Moment bounds for ions of spin 1/2 and 1 joined by a ligand at 90°

The cluster has five orbitals and seven electrons, with model parameters in eV:
- ion A: orbital d₁ at ε = −1; U = 6
- ligand L: orbitals x and y at ε = −6; U = 4, J = 1.2
- ion B: orbitals d₁ and d₂ at ε = −5; U = 6, J = 1
Each atom has Σ εᵢnᵢ + U Σ nᵢ↑nᵢ↓, plus Kanamori's (U − 5J/2)nᵢnⱼ − 2J Sᵢ·Sⱼ + J(c†ᵢ↑c†ᵢ↓cⱼ↓cⱼ↑ + h.c.) for each pair of its orbitals. The hopping −t Σσ (c†ᵢσ cⱼσ + h.c.) has t = 0.57 for A(d₁)–L(x), A(d₁)–L(y) and B(d₁)–L(y); t = −0.57 for B(d₁)–L(x); t = 0.1 for A(d₁)–B(d₁).

E(S) is this finite model's lowest energy with total spin S, measured from −20 eV, the rounded minimum without hopping. Do high-degree operators on single atoms or bilinears between atoms give the better lower bound?

Bounds are rounded outwards (lower ones down, upper ones up). Gaps and percentages come from the printed numbers, and those marked ≤ are rounded up.

Writing n(s) for n electrons with spin s, the interacting atoms have these lowest energies at and near their fillings:
- A: 0(0) at 0; 1(1/2) at −1; 2(0) at 4
- L: 2(0) at −9.2; 2(1) at −11.6; 3(1/2) at −12; 4(0) at −12
- B: 1(1/2) at −5; 2(0) at −5; 2(1) at −7; 3(1/2) at −2

Without hopping, a lowest state has 1(1/2) on A, 4(0) on L and 2(1) on B, at −1 − 12 − 7. With it, numerical eigenvectors give E(1/2) ≤ −0.25718 and E(3/2) ≤ −0.25335. For certified lower bounds we minimize ⟨H⟩ over symmetric moments that make ⟨X†Y⟩ positive semidefinite for X and Y in one list for the whole cluster, in a state annihilated by Σnᵢ − 7, by the total Sᶻ − S and S⁺, and by operators that lead to an impossible sector. The list always has 1, c, c† and the bilinears within each atom.

One route adds the bilinears between atoms, which gives the D, Q and G conditions. The other makes each interacting atom's density matrix positive, and adds the spin-½ parts of its cubic operators c†cc and quintic ones c†c†ccc, with adjoints, in which just one orbital, a hopping one, appears an odd number of times. For example, with L's orbitals numbered in order, the commutator of c₁↑ with that atom's energy is −6c₁↑ + 4n₁↓c₁↑ + 0.4n₂↑c₁↑ + 1.6n₂↓c₁↑ − 1.2S⁻₂c₁↓ + 1.2c†₁↓c₂↓c₂↑. Spin dressing adds Sᶻc↑ + S⁻c↓, with an ion's spin and another atom's hopping electron.

constraints | moments for each S | seconds | E(1/2) ≥ | E(3/2) ≥ | gap/|E(1/2)|
atomic density matrices | 127, 127 | 0.2 | −0.404 | −0.25359 | 57%
those + cubic | 277, 277 | 0.7 | −0.2640 | −0.25338 | 2.7%
those + cubic + quintic | 549, 549 | 1.4 | −0.2638 | −0.25338 | 2.6%
DQG | 273, 273 | 0.4 | −0.25719 | −0.25336 | ≤0.01%
DQG + atomic density matrices | 285, 285 | 0.8 | −0.25719 | −0.25336 | ≤0.01%
both routes | 645, 645 | 2.4 | −0.25719 | −0.25336 | ≤0.01%
both + spin dressing | 847, 847 | 5.9 | −0.25719 | −0.25336 | ≤0.01%

For the doublet, which hopping takes down to −0.257 eV, DQG ends within 0.01 meV, while the atomic route leaves 6.62 meV. The trial states put the quartet 3.83 meV above the doublet, and the table proves at least 3.82 meV. These are some uncertified optimal moments for S = 1/2, each rounded on its own, where a hop is Σσ (c†c + h.c.).

mean of | first row | with cubic | DQG | last row | trial state, symmetrized
electrons in A(d₁) | 1.000 | 1.020 | 1.024 | 1.024 | 1.024
electrons in L(x) | 1.955 | 1.973 | 1.975 | 1.975 | 1.975
electrons in L(y) | 1.993 | 1.976 | 1.978 | 1.978 | 1.978
electrons in B(d₁) | 1.000 | 1.024 | 1.024 | 1.024 | 1.024
electrons in B(d₂) | 1.052 | 1.007 | 1.000 | 1.000 | 1.000
spin squared on A | 0.750 | 0.735 | 0.732 | 0.732 | 0.732
spin squared on B | 1.931 | 1.960 | 1.969 | 1.969 | 1.969
hop A(d₁)–L(x) | 0.397 | 0.238 | 0.228 | 0.228 | 0.228
hop A(d₁)–L(y) | 0.061 | 0.209 | 0.203 | 0.203 | 0.203
hop A(d₁)–B(d₁) | 1.478 | 0.147 | 0.094 | 0.094 | 0.094
hop L(x)–B(d₁) | −0.396 | −0.235 | −0.228 | −0.228 | −0.228
spin product of A and B | −0.953 | −0.961 | −0.964 | −0.964 | −0.964

Scaling every hopping changes the comparison as follows, leaving out S = 3/2 (within 1 meV throughout).

S | factor | E(S) ≤ | with cubic | gap | DQG | gap
1/2 | 0.25 | −0.016504 | −0.01663 | 0.76% | −0.016506 | ≤0.02%
1/2 | 0.5 | −0.065657 | −0.06656 | 1.4% | −0.065658 | ≤0.01%
1/2 | 2 | −0.95751 | −1.0234 | 6.9% | −0.95752 | ≤0.01%
1/2 | 4 | −3.16776 | −3.659 | 16% | −3.16778 | ≤0.01%